A donor in a parabolic dot

The confinement has ω_x = 0.25, ω_y = 0.5 and ω_z = 1. In effective atomic units and without spin, H = ½p² + 0.03125x² + 0.125y² + ½z² − 1/r. Enclose E, the lowest level with even parity under x → −x, even parity under y → −y and even parity under z → −z, in the 3D continuum.

Bounds, including intermediate ones, are rounded outwards (lower ones down, upper ones up). Gaps and percentages come from the printed numbers.

Expanded, H = H₀ − 1/r with H₀ = ½p² + 0.03125x² + 0.125y² + ½z². Its normal modes have Ω = 0.25 along x; Ω = 0.5 along y; Ω = 1 along z. So its spectrum in the sector starts at E₀ = 0.875.

Dropping the harmonic terms leaves the Coulomb level n = 1, so E ≥ −1/2. Giving 0.375p² to the attraction puts its level n = 1 at −0.5/0.75. Then H₀ − 0.375p² starts at 0.875·√0.25 ≥ 0.437. Together, E ≥ −0.230. From above, the trial function e^(−λr) with nℓ, abs(m) = 1s, 0 has ⟨H⟩ = 0.5λ² − λ + 0.65625/λ², and λ = 1.4 gives E ≤ −0.085.

To prove E ≥ ε, show that H − ε has no negative eigenvalue. For a share t of the kinetic energy, write H − ε = [t(p² + λ²)/2 − 1/r] + W. The bracket is diagonal in the Sturmians, which are Coulomb functions with the common exponent λ and ⟨1/r⟩ = 1. Its entries are tλn − 1, with n = radial nodes + ℓ + 1, so only the first few are negative. If W ≥ 0, then W ≥ WP(PWP)⁻¹PW for any projector P (Aronszajn), and with P on a few Sturmians that leaves a finite matrix. For one function φ, with w = ⟨s, Wφ⟩ on each Sturmian s, the determinant changes sign, so that one negative eigenvalue is lifted, if ⟨φ, Wφ⟩ + Σw²/(tλn − 1) < 0. Sturmians left out of a table have w = 0.

Take t = 0.488, λ = 1.8 and ε = −0.166. Then H₀ − 0.244p² starts at 0.875·√0.512 ≥ 0.62609. That is at least ε + tλ²/2 = 0.62456, so W ≥ 0. For the single Sturmian φ with nℓ, abs(m) = 1s, 0,
  Wφ = [0.9216/r − 1.454 + 0.03125x² + 0.125y² + ½z²]φ.
The table has each operator's element between s and φ at λ = 1. By scaling, w is their sum with the weights −1.454/1.8 ≈ −0.807778, 0.03125/1.8³ ≈ 0.00535837, 0.125/1.8³ ≈ 0.0214335 and 0.5/1.8³ ≈ 0.0857339, plus 0.9216 for s = φ.
s (nℓ, abs(m)) | overlap | x² | y² | z² | w | tλn − 1 | w²/(tλn − 1)
1s, 0 | 1 | 1 | 1 | 1 | 0.22635 | −0.1216 | −0.42133
2s, 0 | −√2/2 | −3√2/2 | −3√2/2 | −3√2/2 | 0.33248 | 0.7568 | 0.14607
3s, 0 | 0 | √3 | √3 | √3 | 0.19490 | 1.6352 | 0.023230
3d, 2 | 0 | 3√2/2 | −3√2/2 | 0 | −0.034101 | 1.6352 | 7.11e-4
3d, 0 | 0 | −√6/2 | −√6/2 | √6 | 0.17719 | 1.6352 | 0.019200
4s, 0 | 0 | −1/2 | −1/2 | −1/2 | −0.056263 | 2.5136 | 0.00126
4d, 2 | 0 | −√3/2 | √3/2 | 0 | 0.013921 | 2.5136 | 7.71e-5
4d, 0 | 0 | 1/2 | 1/2 | −1 | −0.072338 | 2.5136 | 0.00208
The last column and ⟨φ, Wφ⟩ = 0.22635 add up to −0.0024 < 0. That lifts the bracket's only negative entry, so E ≥ −0.166.

Now P takes all Sturmians with n ≤ N. The upper bound is Rayleigh–Ritz's in the same shells, with its own λ, and both are checked in interval arithmetic.
N | functions | λ | t | lower | upper | gap/binding | seconds, given λ
1 | 1 | 1.7 | 0.528 | −0.164 | −0.085 | 0.077 | 0.02
2 | 2 | 2.3 | 0.331 | −0.1603 | −0.120 | 0.039 | 0.02
3 | 5 | 1.8 | 0.4835 | −0.1546 | −0.1487 | 0.0057 | 0.02
5 | 14 | 2 | 0.4121 | −0.15347 | −0.15299 | 4.7e-4 | 0.03
7 | 30 | 3 | 0.2072 | −0.153333 | −0.153276 | 5.5e-5 | 0.03
10 | 70 | 3 | 0.2072 | −0.15330657 | −0.15330568 | 8.7e-7 | 0.07
The binding energy obeys 1.02830568 ≤ E₀ − E ≤ 1.02830657, and relative gaps use its lower end. The earlier lower bounds fall short of the best upper one by 34% (free atom), 7.5% (shared kinetic energy) and 1.2% (one-function projection).

Perturbation theory from −1/2 adds 0.65625 at first order, and −1.543 (ℓ = 0) and −315/512 (ℓ = 2) at second order. Its total, −2.00, is below the best lower bound by 180% of the binding energy.

Keeping only the lowest angular momenta, at N = 7 and the same λ, with t searched afresh:
max ℓ | its weight in ψ at N = 10 (uncertified) | lower | upper
0 | 0.9859 | −0.1586 | −0.126
2 | 0.0137 | −0.15351 | −0.1521
4 | 3.5e-4 | −0.153338 | −0.153225

The best Ritz function's moments (uncertified), with the first trial's in brackets, are ⟨1/r⟩ ≈ 1.32 (1.40), ⟨x²⟩ ≈ 0.586 (0.510), ⟨y²⟩ ≈ 0.491 (0.510) and ⟨z²⟩ ≈ 0.350 (0.510).

Varying a factor on the confining frequencies:
factor | E₀ | binding at least | at most
0.3 | 0.2625 | 0.7128 | 0.7129
0.7 | 0.6125 | 0.9101 | 0.9102
1 | 0.875 | 1.0283 | 1.0284
1.4 | 1.225 | 1.1635 | 1.1636

The sector's lowest level of H + gz² is concave in g, and its slope is the mean ⟨z²⟩. So the chords between lower bounds at ±g and E ≤ −0.15330568 enclose that mean.
g | lower at g | lower at −g | mean ≥ | ≤
0.009 | −0.15016919 | −0.15646550 | 0.3484 | 0.3511
0.0009 | −0.15299226 | −0.15362284 | 0.3482 | 0.3524
0.00009 | −0.15327514 | −0.15333944 | 0.339 | 0.376